Proving Temple's hypothesis for ¹Σg⁺ and ³Σu⁺ in two electrons on two charges 2/3 at R = 5 bohr

Two electrons move in the continuum around fixed point charges: X(1) and X(2) are a distance R apart, where R = 5. In atomic units Ĥ = h₁ + h₂ + 1/r₁₂, with h = −∇²/2 − (2/3)/r_X(1) − (2/3)/r_X(2). Energies omit the Coulomb energy among the centres, (4/9)/5 ≈ 0.089. The point group is D∞h, of whose rotations about the z axis only multiples of 45° are used to sort the states. In each of the sectors ¹Σg⁺ (totally symmetric) and ³Σu⁺ (transforming like z), the levels are E₀ ≤ E₁ ≤ …, with each multiplet counted once. How much repulsion must a bound on E₁ keep for Temple's inequality to bound E₀?

Bounds are rounded outwards (lower ones and ρ down, upper ones up). Gaps and widths come from the printed numbers, and the gaps are rounded up.

For a normalized ψ of K symmetrized correlated Gaussians, λ = ⟨Ĥ⟩ is an upper bound and r = (Ĥ − λ)ψ is the residual. If λ < ρ ≤ E₁, then (Ĥ − E₀)(Ĥ − ρ) ≥ 0, which gives Temple's E₀ ≥ λ − ‖r‖²/(ρ − λ). Even with half its kinetic energy, h is certified to stay above −0.62. So with T the electrons' kinetic energy and any s > 0, Ĥ + c ≥ (T + s)/2 for c = 1.24 + s/2. Dividing the product by Ĥ + c discounts the residual's short wavelengths, and gives the weighted bound E₀ ≥ λ − μ(ρ + c)/(ρ − λ) for a certified μ ≥ 2⟨r|(T + s)⁻¹|r⟩. Both norms are rounded up far enough to cover the rounding of λ.

The states of h below −0.046 are counted by the eigenvalues above 1 of its Birman–Schwinger kernel. Expanding that in 1300 Sturmians, with a bound on the rest, shows that eigenvalue number 30 is at most 0.964, so there are only 29: 5×σg + 4×σu + 4×πu + 2×πg + 2×δg + δu + φu. Gaussian orbitals |i⟩ approximate those, and 2×σg + πg + σu + πu more allow for correlation. Bounds on their residuals prove h ≥ Σ eᵢ|i⟩⟨i| − 0.046(1 − P), where P projects on all 36. These are the main ones used below, with their radius about the centre of charge and their e:

orbital | √⟨r²⟩ | e
1σg | 3.12 | −0.3851
1σu | 3.66 | −0.3121
2σg | 7.87 | −0.1368
3σg | 6.7 | −0.1187
2σu | 9.3 | −0.1115
4σg | 15 | −0.0705
5σg | 15 | −0.0636
3σu | 17 | −0.0597
4σu | 14 | −0.0579

Without repulsion a configuration has its bare energy, the sum of its e. A state with an electron outside P is only known to lie above −0.3851 − 0.046 = −0.4311, a ceiling on every bound from these orbitals. Bazley's projection restores part of the repulsion: by Cauchy–Schwarz, 1/r₁₂ is at least the operator that is (Q r₁₂ Q)⁻¹ on a set Q of configurations and 0 elsewhere, so that replacement lowers every level. A bound is set either by an eigenvalue of the matrix inside Q or by something left outside. Q starts from the lowest two configurations. Each later step adds the lowest one outside if that holds the bound down, and otherwise the one that gains most at that step. The first few give a certificate: with their bare energies D on a diagonal and a rounded matrix M ≥ Q r₁₂ Q, completing squares in D + M⁻¹ − x leaves as many negative ones as there are eigenvalues below x. That is done with the exact M⁻¹ and shown rounded, without terms under 0.0005, and rounding M and x can leave it a little below the table's row for the same configurations. The conclusions use each table's last row, and not these short certificates. Each table also shows how far below λ the two bounds on E₀ fall with that ρ, rounded up.

¹Σg⁺ has 7·8/2 (σg⊗σg) + 5·6/2 (σu⊗σu) + 5·6/2 (πu⊗πu) + 3·4/2 (πg⊗πg) + 2·3/2 (δg⊗δg) + 1·2/2 (δu⊗δu) + 1·2/2 (φu⊗φu) = 69 configurations. With K = 128 (16 s), λ = −0.52755266, ‖r‖² = 0.00115, s = 0.5, c = 1.49 and μ = 1.84×10⁻⁷.

added to Q | its bare energy | ρ set by | ρ | ρ − λ | Temple gap | weighted gap
nothing |  | (1σu)² | −0.625 | −0.09744734 | no bound | no bound
(1σg)² | −0.3851 − 0.3851 = −0.7702 | 1σg 2σg | −0.522 | 0.00555266 | 0.208 | 0.00003208
(1σu)² | −0.3121 − 0.3121 = −0.6242 | 1σg 2σg | −0.522 | 0.00555266 | 0.208 | 0.00003208
1σg 2σg | −0.3851 − 0.1368 = −0.5219 | 1σg 3σg | −0.504 | 0.02355266 | 0.0489 | 0.00000771
1σg 3σg | −0.3851 − 0.1187 = −0.5038 | 1σg 4σg | −0.456 | 0.07155266 | 0.0161 | 0.00000266
1σg 4σg | −0.3851 − 0.0705 = −0.4556 | 1σg 5σg | −0.449 | 0.07855266 | 0.0147 | 0.00000244
1σg 5σg | −0.3851 − 0.0636 = −0.4487 | ceiling | −0.432 | 0.09555266 | 0.0121 | 0.00000204

In this order it takes one configuration to lift ρ above λ. For the first three, with x = −0.391:

rows of M | rows of M⁻¹, to four decimals | diagonal of D + M⁻¹ − x
4.01  −1.24  −0.90 | 0.2784  0.0727  0.0290 | −0.1008
−1.24  4.62  0.32 | 0.0727  0.2361  −0.0013 | 0.0029
−0.90  0.32  7.84 | 0.0290  −0.0013  0.1309 | 0.0000

The quadratic form is about −0.101(v₁ − 0.721v₂ − 0.287v₃)² + 0.0553(v₂ + 0.355v₃)² + 0.0014v₃². Outside Q nothing is below 1σg 3σg at −0.5038, so E₁ ≥ −0.5038.

³Σu⁺ has 7·5 (σg⊗σu) + 5·3 (πu⊗πg) + 2·1 (δg⊗δu) = 52 configurations. With K = 128 (18 s), λ = −0.51083964, ‖r‖² = 0.00104, s = 0.5, c = 1.49 and μ = 1.25×10⁻⁷.

added to Q | its bare energy | ρ set by | ρ | ρ − λ | Temple gap | weighted gap
nothing |  | 1σg 2σu | −0.497 | 0.01383964 | 0.0752 | 0.00000897
1σg 1σu | −0.3851 − 0.3121 = −0.6972 | 1σg 2σu | −0.497 | 0.01383964 | 0.0752 | 0.00000897
1σg 2σu | −0.3851 − 0.1115 = −0.4966 | 1σu 2σg | −0.449 | 0.06183964 | 0.0169 | 0.00000211
1σu 2σg | −0.3121 − 0.1368 = −0.4489 | 1σg 3σu | −0.445 | 0.06583964 | 0.0158 | 0.00000199
1σg 3σu | −0.3851 − 0.0597 = −0.4448 | 1σg 4σu | −0.443 | 0.06783964 | 0.0154 | 0.00000193
1σg 4σu | −0.3851 − 0.0579 = −0.4430 | ceiling | −0.432 | 0.07883964 | 0.0132 | 0.00000168

Dropping the repulsion already gives ρ > λ. For the first three, with x = −0.388:

rows of M | rows of M⁻¹, to four decimals | diagonal of D + M⁻¹ − x
5.59  −0.68  0.82 | 0.1827  0.0113  −0.0166 | −0.1265
−0.68  9.16  −1.25 | 0.0113  0.1122  0.0160 | 0.0036
0.82  −1.25  8.18 | −0.0166  0.0160  0.1264 | 0.0655

The quadratic form is about −0.127(v₁ − 0.089v₂ + 0.131v₃)² + 0.0676(v₃ + 0.215v₂)² + 0.0015v₂². Outside Q nothing is below 1σg 3σu at −0.4448, so E₁ ≥ −0.4448.

Below, E₀ is enclosed by λ and the smallest gap. Separate Ritz calculations bound E₁ from above. The width of E₀'s enclosure is given relative to the ionization energy (the ion's ground energy, from a separate trial function, less this level's upper bound: −0.385 + 0.527 = 0.142 for ¹Σg⁺, −0.385 + 0.510 = 0.125 for ³Σu⁺).

sector | leading configurations of E₀ → E₁ (uncertified) | E₀ | width | E₁ | E₁ − E₀
¹Σg⁺ | (1σg)² (72%) → not identified | [−0.52755470, −0.52755266] | 0.0014% | [−0.432, −0.402] | [0.095, 0.126]
³Σu⁺ | 1σg 1σu (95%) → not identified | [−0.51084132, −0.51083964] | 0.0013% | [−0.432, −0.397] | [0.078, 0.114]

The second Ritz value of ψ's Gaussians, −0.395 in ¹Σg⁺ and −0.390 in ³Σu⁺, is above E₁ and would be a false ρ. The lowest triplet is ³Σu⁺, as the same methods give at least −0.4311 in every other sector.